Ground-state bootstrap of a soft mode with two components

On the whole of ℝ², with ħ = 1, H = ½(p_x² + p_y²) + V and
  V = −0.5(x² + y²) + (x² + y²)² + 2x²y² + (x³ − 3xy²) + 2x².
Bound the ground energy E₀ on both sides.

Bounds, including derived ones, are rounded outwards (lower ones down, upper ones up). Widths and growth factors come from the printed numbers, and keep two significant digits.

Expanded, V = x⁴ + 4x²y² + y⁴ + x³ − 3xy² + 1.5x² − 0.5y². The ground state is invariant under y → −y. The partial derivatives of V are
  V_x = 4x³ + 8xy² + 3x² − 3y² + 3x
  V_y = 8x²y + 4y³ − 6xy − y
Stationarity, ⟨[H, O]⟩ = 0, gives
  O = xp_x: ⟨p_x²⟩ = 4⟨x⁴⟩ + 8⟨x²y²⟩ + 3⟨x³⟩ − 3⟨xy²⟩ + 3⟨x²⟩
  O = yp_y: ⟨p_y²⟩ = 8⟨x²y²⟩ + 4⟨y⁴⟩ − 6⟨xy²⟩ − ⟨y²⟩
  O = p_x: 4⟨x³⟩ + 8⟨xy²⟩ + 3⟨x²⟩ − 3⟨y²⟩ + 3⟨x⟩ = 0
So E₀ = ⟨ε⟩, with ε = 3x⁴ + 12x²y² + 3y⁴ + 2.5x³ − 7.5xy² + 3x² − y².

Every state has ⟨O†O⟩ ≥ 0, and the ground state also has ⟨O†[H, O]⟩ ≥ 0, as O cannot lower its energy. For O = ∂_x + W, with a polynomial W, these are ⟨P⟩ ≥ 0 and ⟨N⟩ ≥ 0, where
  P = xV_x + W² − W_x, N = ½V_xx − 2WV_x + 0.5|∇W|², and likewise in the other variables.

From below:
  O = ∂_x − 0.3 + 2.4x + 0.5x²: P₁ = 4.25x⁴ + 8x²y² + 5.4x³ − 3xy² + 8.46x² − 2.44x − 2.31
  O = ∂_y + 1.3y − 2.1xy: P₂ = 12.41x²y² + 4y⁴ − 11.46xy² + 0.69y² + 2.1x − 1.3
  ε − 0.5P₁ − 0.5P₂ = 0.875x⁴ + 1.795x²y² + y⁴ − 0.2x³ − 0.27xy² − 1.23x² − 1.345y² + 0.17x + 1.805
This equals 1.33 + vᵀGv, where the positive pivots of G's Gaussian elimination show that it is a sum of squares:
  v = (y², x², x, 1), G = [1, 0.8975, −0.135, −0.6725; 0.8975, 0.875, −0.1, −0.63; −0.135, −0.1, 0.03, 0.085; −0.6725, −0.63, 0.085, 0.475], pivots ≈ 1.0, 0.069, 0.0053, 0.012
Hence E₀ ≥ 1.33.

From above:
  O = ∂_x + 3.7x: N₃ = −29.6x⁴ − 59.2x²y² − 22.2x³ + 22.2xy² − 16.2x² + 4y² + 3x + 8.345
  O = ∂_y + 3.4y: N₄ = −54.4x²y² − 27.2y⁴ + 40.8xy² + 4x² + 12.8y² − 3x + 5.28
  −ε − 0.13N₃ − 0.13N₄ − 0.04V_x = 0.848x⁴ + 2.768x²y² + 0.536y⁴ + 0.226x³ − 1.01xy² − 1.534x² − 1.064y² − 0.12x − 1.77125
This equals −2.6 + Σ vᵀGv:
  v = (y², x², x, 1), G = [0.536, 0.609, 0.023, −0.635; 0.609, 0.848, 0.113, −0.799; 0.023, 0.113, 0.064, −0.06; −0.635, −0.799, −0.06, 0.82875], pivots ≈ 0.54, 0.16, 0.015, 0.031
  v = (xy, y), G = [1.55, −0.528; −0.528, 0.206], pivots ≈ 1.6, 0.026
Hence E₀ ≤ 2.6.

Give weight 1 to x and y and weight 2 to each momentum. Both conditions, for all O up to a total weight, and stationarity, for products of two such O, form a semidefinite program in the moments. Its least and greatest ⟨H⟩ bound E₀, and its duals are checked exactly. The width between the bounds is relative to the zero-point energy, E₀ − min V ≈ 1.89.

constraints | free moments | lower | upper | width | seconds
⟨V⟩ with position moments only | 8 | −0.1520 | none | — | 0.02
weight 2, without ⟨O†[H, O]⟩ ≥ 0 | 7 | 1.35 | none | — | 0.02
weight 2 (8 operators) | 10 | 1.35 | 2.50 | 0.61 | 0.04
weight 3 (16 operators) | 20 | 1.7326 | 1.807 | 0.039 | 0.07
weight 4 (30 operators) | 30 | 1.742032 | 1.7435 | 7.8×10⁻⁴ | 0.2
weight 5 (50 operators) | 48 | 1.74208884 | 1.7420916 | 1.5×10⁻⁶ | 0.7
weight 6 (80 operators) | 65 | 1.74208895 | 1.74208898 | 1.6×10⁻⁸ | 2

Trial states give E₀ ≤ 1.780 (Hartree product) and E₀ ≤ 1.74208896 (44 oscillator states a variable). The bootstrap's upper bound passes the first at weight 4.

With constraints left out at weight 4, each bound's distance from the opposite end of the best interval, [1.74208895, 1.74208896], grows by the factor in brackets:

restriction | lower | upper
no product of two momenta | 1.74174 (×6.1) | 1.7443 (×1.6)
⟨O†[H, O]⟩ ≥ 0 only to weight 3, stationarity kept | 1.7357 (×110) | 1.806 (×45)
⟨O†O⟩ only to weight 3 | 1.7383 (×67) | 1.769 (×19)
no O of weight 4 acts on x | 1.7399 (×38) | 1.769 (×19)
no O of weight 4 acts on y | 1.7382 (×68) | 1.794 (×37)

The same constraints bound other means. The further columns are uncertified.

mean of | certified at weight 4 | a loose optimum at weight 2, without ⟨O†[H, O]⟩ ≥ 0 | Hartree product state
x | [0.02623, 0.02693] | 0.078 | 0.043
x² | [0.19198, 0.19226] | 0.21 | 0.19
y² | [0.2910, 0.2929] | 0.48 | 0.28
x²y² | [0.05144, 0.05158] | 0.017 | 0.052
x⁴ | [0.10703, 0.10735] | 0.14 | 0.099
p_x² | [1.3493, 1.3505] | 1.24 | 1.37

O = y + 0.19xy − 0.1x²y − 0.08y³ has zero mean, ⟨O[H, O]⟩ ≤ 0.432 and ⟨O²⟩ ≥ 0.2563, so E₁ − E₀ ≤ 1.686 (diagonalization gives 1.672). The variance of x is at least 0.191, so the dipole sum rule makes its polarizability at least 4 × 0.191² ≥ 0.145. The harmonic approximation min V + ½Σω, with min V ≈ −0.152 and ω ≈ 1.70, 3.00, gives 2.198, which is provably too high.